A one-dimensional cluster A₂B₂C with contact forces

The real line holds two bosons A of mass 9, two bosons B of mass 1 and one particle C of mass 3. H = Σpᵢ²/2mᵢ + Σgᵢⱼδ(xᵢ − xⱼ) over ten pairs (ħ = 1), where g(AA) = −1, g(AB) = −1, g(AC) = −1, g(BB) = 1 and g(BC) = −1. Is A₂B₂C stable, and where is the bottom E of its spectrum?

Decimal bounds, including those on the margin of stability, are rounded outwards (lower ones down, upper ones up). Percentages come from the printed bounds.

A pair of reduced mass μ has the cusp exp(−κ|x|), with κ = −μg: κ(AA) = 1 × 9/2 = 9/2, κ(AB) = 1 × 9/10 = 9/10, κ(AC) = 1 × 9/4 = 9/4, κ(BB) = −1 × 1/2 = −1/2 and κ(BC) = 1 × 3/4 = 3/4. So A₂ is bound at −½ × 9/2 × 1 = −9/4, AB is bound at −½ × 9/10 × 1 = −9/20, AC is bound at −½ × 9/4 × 1 = −9/8 and BC is bound at −½ × 3/4 × 1 = −3/8.

Hall–Post: the internal kinetic energy is the sum of the pairs' relative ones with weights (mᵢ + mⱼ)/23, and each weight divides that pair's energy. Dropping the BB repulsion leaves E ≥ −(9/4)/(18/23) − 4 × (9/20)/(10/23) − 2 × (9/8)/(12/23) − 2 × (3/8)/(4/23) = −391/25 = −15.6400.

Barta: E is at least the least Hψ/ψ of any positive ψ. The product ψ of the ten cusps cancels every δ, and decays in each gap at the rate a = Σκ of the pairs spanning it. With vᵢ = −∂ᵢ ln ψ/mᵢ, the 16 orderings up to reflection have
ordering | a | v | Hψ/ψ = −Σ½mv² | probability, rounded to sum to 1
AABBC | 171/20, 81/10, 131/20, 6 | −19/20, 1/20, 31/20, 11/20, 2 | −457/40 | 0.0220
AABCB | 171/20, 81/10, 131/20, 41/20 | −19/20, 1/20, 31/20, 3/2, 41/20 | −43/4 | 0.0644
AACBB | 171/20, 81/10, 51/10, 41/20 | −19/20, 1/20, 1, 61/20, 41/20 | −493/40 | 0.0827
ABABC | 171/20, 44/5, 131/20, 6 | −19/20, −1/4, 1/4, 11/20, 2 | −421/40 | 0.0203
ABACB | 171/20, 44/5, 131/20, 41/20 | −19/20, −1/4, 1/4, 3/2, 41/20 | −197/20 | 0.0593
ABBAC | 171/20, 44/5, 201/20, 6 | −19/20, −1/4, −5/4, 9/20, 2 | −2357/200 | 0.0132
ABBCA | 171/20, 44/5, 201/20, 171/20 | −19/20, −1/4, −5/4, 1/2, 19/20 | −931/100 | 0.0093
ABCAB | 171/20, 44/5, 44/5, 41/20 | −19/20, −1/4, 0, 3/4, 41/20 | −349/40 | 0.0441
ABCBA | 171/20, 44/5, 44/5, 171/20 | −19/20, −1/4, 0, 1/4, 19/20 | −1637/200 | 0.0053
ACABB | 171/20, 201/20, 51/10, 41/20 | −19/20, −1/2, 11/20, 61/20, 41/20 | −251/20 | 0.0667
ACBAB | 171/20, 201/20, 44/5, 41/20 | −19/20, −1/2, 5/4, 3/4, 41/20 | −197/20 | 0.0387
BAABC | 41/20, 44/5, 131/20, 6 | −41/20, −3/4, 1/4, 11/20, 2 | −2213/200 | 0.0845
BAACB | 41/20, 44/5, 131/20, 41/20 | −41/20, −3/4, 1/4, 3/2, 41/20 | −1039/100 | 0.2473
BABAC | 41/20, 44/5, 201/20, 6 | −41/20, −3/4, −5/4, 9/20, 2 | −493/40 | 0.0551
BACAB | 41/20, 44/5, 44/5, 41/20 | −41/20, −3/4, 0, 3/4, 41/20 | −1853/200 | 0.0921
BBAAC | 41/20, 51/10, 201/20, 6 | −41/20, −61/20, −11/20, 9/20, 2 | −601/40 | 0.0950
The least value, in BBAAC, proves E ≥ −601/40 = −15.0250. The probabilities go as 1/Πa, halved for ABCBA and BACAB with no separate mirror image, and averaging with their unrounded values gives E ≤ −11.1137.

The v need not be a gradient. Squaring ∂ᵢ + mᵢvᵢ proves E ≥ −max Σ½mv² whenever the separation speeds of two neighbours, before and after their exchange, add up to at least −2g: 2 for AA, 2 for AB, 2 for AC, −2 for BB and 2 for BC. The optimum rounds to this, with v reversed and negated in mirror images.
ordering | v | Σ½mv²
AABBC | −0.94, 0.06, 1.53, 0.53, 1.99 | 11.24345
AABCB | −0.96, 0.04, 1.22, 1.63, 2.17 | 11.2384
AACBB | −0.94, 0.06, 1.15, 2.74, 1.74 | 11.24375
ABABC | −1.01, −0.25, 0.28, 0.68, 2.01 | 11.26585
ABACB | −1.02, −0.5, 0.32, 1.54, 2.21 | 11.26705
ABBAC | −0.99, −0.09, −1.09, 0.51, 1.84 | 11.2574
ABBCA | −1.06, −0.21, −1.21, 0.41, 1.08 | 11.31125
ABCAB | −1.08, −0.58, 0.1, 0.88, 2.15 | 11.22805
ABCBA | −1.11, −0.38, 0, 0.38, 1.11 | 11.2333
ACABB | −1, −0.3, 0.61, 2.66, 1.66 | 11.22505
ACBAB | −1.07, −0.4, 0.92, 0.87, 2.02 | 11.2615
BAABC | −2.01, −0.77, 0.23, 0.93, 1.98 | 11.2392
BAACB | −2.23, −0.75, 0.25, 1.44, 2.39 | 11.2654
BABAC | −1.91, −0.81, −0.8, 0.5, 1.83 | 11.24485
BACAB | −2.31, −0.81, 0, 0.81, 2.31 | 11.241
BBAAC | −1.55, −2.55, −0.56, 0.44, 1.74 | 11.2763
In BAACB, for instance, BA has 1.48 + 0.52 = 2 with ABACB, AA has 2 × 1 = 2, AC has 1.19 + 0.81 = 2 with BACAB and CB has 0.95 + 1.05 = 2 with BAABC. Hence E ≥ −11.31125.

For an upper bound, let the rate in a gap depend freely on the two groups that it separates: a = 8.8 for A–AB₂C, 2.1 for B–A₂BC, 5.7 for C–A₂B₂, 8 for A₂–B₂C, 9.1 for AB–ABC, 10 for AC–AB₂, 4.7 for B₂–A₂C and 6.6 for BC–A₂B.
ordering | probability, rounded to sum to 1 | v | Σ½mv² | contacts Σga
AABBC | 0.0234 | −44/45, 4/45, 1.4, 0.9, 1.9 | 11.14 | −8.8 − 8 + 6.6 − 5.7 = −15.9
AABCB | 0.0635 | −44/45, 4/45, 1.4, 1.5, 2.1 | 10.90 | −8.8 − 8 − 6.6 − 2.1 = −25.5
AACBB | 0.0891 | −44/45, 4/45, 1.1, 2.6, 2.1 | 11.74 | −8.8 − 8 − 4.7 + 2.1 = −19.4
ABABC | 0.0206 | −44/45, −0.3, 5/18, 0.9, 1.9 | 10.51 | −8.8 − 9.1 − 6.6 − 5.7 = −30.2
ABACB | 0.0558 | −44/45, −0.3, 5/18, 1.5, 2.1 | 10.27 | −8.8 − 9.1 − 6.6 − 2.1 = −26.6
ABBAC | 0.0136 | −44/45, −0.3, −0.9, 43/90, 1.9 | 11.19 | −8.8 + 9.1 − 10 − 5.7 = −15.4
ABBCA | 0.0088 | −44/45, −0.3, −0.9, 0.4, 44/45 | 9.294 | −8.8 + 9.1 − 10 − 8.8 = −18.5
ABCAB | 0.0405 | −44/45, −0.3, 0, 7/9, 2.1 | 9.274 | −8.8 − 9.1 − 9.1 − 2.1 = −29.1
ABCBA | 0.0048 | −44/45, −0.3, 0, 0.3, 44/45 | 8.694 | −8.8 − 9.1 − 9.1 − 8.8 = −35.8
ACABB | 0.0713 | −44/45, −0.4, 53/90, 2.6, 2.1 | 11.69 | −8.8 − 10 − 4.7 + 2.1 = −21.4
ACBAB | 0.0368 | −44/45, −0.4, 0.9, 7/9, 2.1 | 9.874 | −8.8 − 10 − 9.1 − 2.1 = −30
BAABC | 0.0861 | −2.1, −7/9, 5/18, 0.9, 1.9 | 11.09 | −2.1 − 9.1 − 6.6 − 5.7 = −23.5
BAACB | 0.2339 | −2.1, −7/9, 5/18, 1.5, 2.1 | 10.85 | −2.1 − 9.1 − 6.6 − 2.1 = −19.9
BABAC | 0.0569 | −2.1, −7/9, −0.9, 43/90, 1.9 | 11.77 | −2.1 − 9.1 − 10 − 5.7 = −26.9
BACAB | 0.0848 | −2.1, −7/9, 0, 7/9, 2.1 | 9.854 | −2.1 − 9.1 − 9.1 − 2.1 = −22.4
BBAAC | 0.1101 | −2.1, −2.6, −53/90, 43/90, 1.9 | 13.59 | 2.1 − 4.7 − 10 − 5.7 = −18.3
The unrounded entries give E ≤ −11.1697, and sums of 3, 8 and 24 such functions, with identical particles told apart and then symmetrized, give −11.1792, −11.1947 and −11.2013 (2.9 s).

Against E ≤ −11.2013, relative gaps are 40% for Hall–Post, 34% for Barta and 0.46% for the unrounded v, whose bound is −11.2528 (50 ms). Dropping the BB repulsion lowers that to −12.257. Uncertified, the optimum's multipliers (and the trial state) give probability 0.217 (0.225) to BAACB, 0.135 (0.119) to BBAAC and 0.097 (0.092) to AACBB, the trial state's three likeliest orderings, while ⟨δ⟩ is 5.50 (5.53) for AA, 1.79 (1.78) for AB, 3.69 (3.67) for AC, 0.84 (0.89) for BB and 1.65 (1.63) for BC.

The same bound on the fragments gives thresholds of at least −9.0642 for B + A₂BC, at least −5.9182 for B₂ + A₂C, at least −4.8051 for C + A₂B₂, at least −4.2373 for BC + A₂B, at least −3.3595 for A + AB₂C, at least −2.9783 for AB + ABC, at least −2.8270 for A₂ + B₂C and at least −1.7714 for AC + AB₂. So A₂B₂C is stable, by at least 2.1371, or about 19% of |E|.